Making a bootstrap see the offset charge of a Cooper-pair box with Josephson energy −4 cos φ − 0.25 cos 3φ − 0.25 cos 4φ

An island has H = 4(n − g)² + V in units of e²/2C, with V = −4 cos φ − 0.25 cos 3φ − 0.25 cos 4φ and offset charge g = 0.4. The phase has period 2π, and n = −i d/dφ counts Cooper pairs, with no cut-off. Bound the ground energy E₀.

Bounds, including those on the charging energy, ε and the shift, are rounded outwards (lower ones down, upper ones up). Gaps and percentages come from the printed numbers.

The charging energy is 4n² − 3.2n + 0.64. With u = exp(iφ), n − g has the same commutators as n, so squares alone can't prove more than the ground energy at g = 0. But charges are integers, which makes P = n(n − 1) nonnegative.

Subtracting
  0.7n(n − 1)
leaves the charging energy 3.3n² − 2.5n + 0.64, which is at least 0.1665 for all real n. Its offset can only raise the energy, so E₀ ≥ 0.1665 + min ε, where ε is the local energy of any exp F under 3.3n² + V. Take
  F = 0.74 cos φ + 0.01 cos 4φ
  ∂F = −0.74 sin φ − 0.04 sin 4φ
  ε = −0.90618 − 1.558 cos φ + 0.90354 cos 2φ − 0.34768 cos 3φ + 0.278 cos 4φ + 0.09768 cos 5φ + 0.00264 cos 8φ
A sum of squares proves ε ≥ −2.13, so E₀ ≥ −1.9635. With more harmonics,
  F = 0.98 cos φ − 0.1 cos 2φ + 0.03 cos 3φ
  ε = −1.664025 − 0.0598 cos φ − 0.0264 cos 2φ − 0.0058 cos 3φ + 0.10706 cos 4φ − 0.0594 cos 5φ + 0.013365 cos 6φ
Now ε ≥ −1.79, so E₀ ≥ −1.6235. On the charge states −1, 0, 1, 2,
  H = [7.84, −2, 0, −0.125; −2, 0.64, −2, 0; 0, −2, 1.44, −2; −0.125, 0, −2, 10.24],
and the vector (0.22, 1, 0.8, 0.14) gives E₀ ≤ −1.401.

Level L imposes ⟨O†O⟩ ≥ 0 on products of up to L of V's exponentials, or up to L − 1 and one charge, and ⟨O†PO⟩ ≥ 0 on products of up to L − 1. The duals are checked exactly. The gap is the distance to the best upper bound, relative to the shift E₀(g) − E₀(0) ≈ 0.109.

L | free moments | lower bound without P | with P | gap | seconds
1 | 13 | −1.87 | −1.85 | 4.0 | 0.02
2 | 38 | −1.525 | −1.426 | 0.10 | 0.1
3 | 62 | −1.52441393 | −1.41494770 | 9.2×10⁻⁸ | 0.5

A trial state with |n| ≤ 30 gives E₀ ≤ −1.41494769. At g = 0, the last bound without P and a similar trial state put E₀(0) in [−1.52441393, −1.52441392], so the shift lies in [0.10946622, 0.10946624]. At level 2 the heaviest term with P is about 1.7 O†PO, with O ≈ 1 − 0.2u − 0.2u⁻¹, rounded to tenths and without any smaller terms.

kept at level 3 (selected cases) | lower bound | part of the full gain
no P | −1.5245 | 0%
only ⟨P⟩ ≥ 0 | −1.5244 | 0.09%
⟨O†PO⟩ with up to one exponential | −1.4253 | 90.6%
everything | −1.4150 | 100%

The last optimum without P has ⟨n⟩ = g and ⟨n(n − 1)⟩ = −0.0015, which no integer charge allows.

As the offset varies:

g | E₀, from level 3 and a trial state
0.1 | [−1.513578, −1.513577]
0.2 | [−1.484458, −1.484457]
0.3 | [−1.446840, −1.446839]
0.5 | [−1.402390, −1.402389]